The order of 2 forms of CHS⁺, by two-sided energy bounds

A. HSC⁺ lies in the yz plane, with z pointing from S to C and H on the +y side. It has S–H = 1.41 Å, S–C = 1.62 Å and ∠HSC = 77°. Its state is the lowest ¹A′ in Cs, from 6a′² 7a′² 8a′² 9a′² 2a″².
B. HCS⁺ is linear, in the order H–C–S along z. It has C–H = 1.10 Å and C–S = 1.48 Å. Its state is the lowest ¹A₁ in C₂v, from 5σ² 6σ² 7σ² 2π⁴.

At each geometry Ĥ is the Coulomb Hamiltonian of 10 electrons (12 more are frozen) in 9 orbitals: the highest occupied orbitals of restricted Hartree–Fock in cc-pVTZ, and the virtual combinations that complete the STO-3G space by largest overlap. Its rounded integrals define a finite-basis problem, not the continuum one. Bound the energy differences, in mEh, from k Lanczos steps on each Hartree–Fock (HF) determinant. Bounds are rounded outwards. Widths are taken from the printed bounds; other table entries, intermediate steps and diagnostics use unrounded values.

As exceptions, Ritz differences, bounds on differences and percentages based on them come from bounds that are already rounded. The percentage after “at least” is rounded down.

Count each spectrum from its own HF energy (−435.552 Eh for A), so that the first Lanczos element is a₁ = 0. Later diagonal elements are a_k, and off-diagonal ones b_k. β is the second level rounded down, proved by an untimed Cholesky factorization of the whole matrix with its lowest state lifted. Percentages are the largest uncertified weights of excitations.
form | HF energy | states | second level | β | largest part of b₁² | b₁ | a₂ | b₂
A | 0 | 2744 | 91% 9a′ → 10a′ | 82 | 9.7% 9a′ 2a″ → 3a″ 12a′ | 370.54 | 1514.58 | 778.21
B | −108.81783 | 1436 | 93% 2π → 3π | 162 | 32% 2π² → 3π² | 449.01 | 1849.30 | 908.64

The lowest Ritz value U is an upper bound, and Temple's U − σ²/(β − U) a lower one. Lehmann's, the best from the same moments, is the lowest level after adding the diagonal element that makes β an eigenvalue. Take k = 2. For B, U = 1849.30/2 − √(1849.30²/4 + 449.01²) ≈ −103.25, with the residual σ = 908.64×103.25/√(449.01² + 103.25²) = 203.63, so Temple gives −103.25 − 203.63²/265.25 ≈ −259.6. Lehmann's extra element is 162 + 908.64²/(1849.30 − 162 + 449.01²/162) = 443.6, which gives −233.5. For A, U = 1514.58/2 − √(1514.58²/4 + 370.54²) ≈ −85.79, with the residual σ = 778.21×85.79/√(370.54² + 85.79²) = 175.53, so Temple gives −85.79 − 175.53²/167.79 ≈ −269.5. Lehmann's extra element is 82 + 778.21²/(1514.58 − 82 + 370.54²/82) = 276.9, which gives −238.1.

To enclose the difference between A and B (uncertified, 129.2), start from that of the HF energies, add a bound on the first one's correlation energy, and subtract the opposite bound on the second's. The correlation energies shown use Lehmann's bound:
k | ms | correlation, B | correlation, A | Ritz difference (no bound) | Temple | Lehmann | width/difference
1 | 9 | [−1244.5, 0] | [−1674.4, 0] | 108.8 | [−1565.6, 1353.4] | [−1565.6, 1353.4] | 23
2 | 17 | [−233.5, −103.2] | [−238.1, −85.7] | 126.3 | [−57.5, 282.8] | [−26.1, 256.7] | 2.2
3 | 26 | [−151.6, −119.8] | [−140.3, −99.5] | 129.12 | [69.8, 174.0] | [88.3, 161.0] | 0.56
4 | 35 | [−135.5, −124.8] | [−119.2, −103.7] | 129.92 | [103.0, 147.8] | [114.4, 140.7] | 0.20
6 | 53 | [−129.0, −127.3] | [−109.9, −106.5] | 129.62 | [121.8, 133.2] | [126.2, 131.4] | 0.040
8 | 69 | [−128.23, −127.81] | [−108.13, −107.30] | 129.33 | [127.10, 130.45] | [128.49, 129.75] | 0.0098
10 | 86 | [−128.030, −127.955] | [−107.70, −107.50] | 129.27 | [128.832, 129.430] | [129.072, 129.348] | 0.0021

Against the uncertified −127.98 and −107.56, the printed upper bounds at k = 4 are off by 3.18 and 3.86, which cancel to 0.68 in their difference. In the enclosure they add, along with Lehmann's 7.52 and 11.64, to 26.2 before its own rounding. The first row to prove that A lies above B is k = 3. Correlation within this space raises the difference by at least 18%.

form | largest weights (uncertified) | correlation, k = 10 | above B | kJ/mol | CCSD(T), kJ/mol
A | 90% RHF and 1.4% 2a″² → 3a″² | [−107.70, −107.50] | [129.072, 129.348] | [338.87, 339.61] | 310.5
B | 90% RHF and 5.5% 2π² → 3π² | [−128.030, −127.955] | 0 | 0 | 0

No other symmetry of the same spin in this space falls below these bounds. The last column, uncertified, correlates the valence electrons in all of cc-pVTZ. It puts A 8.5% below the middle of its interval, an effect of the small space that the bounds do not cover.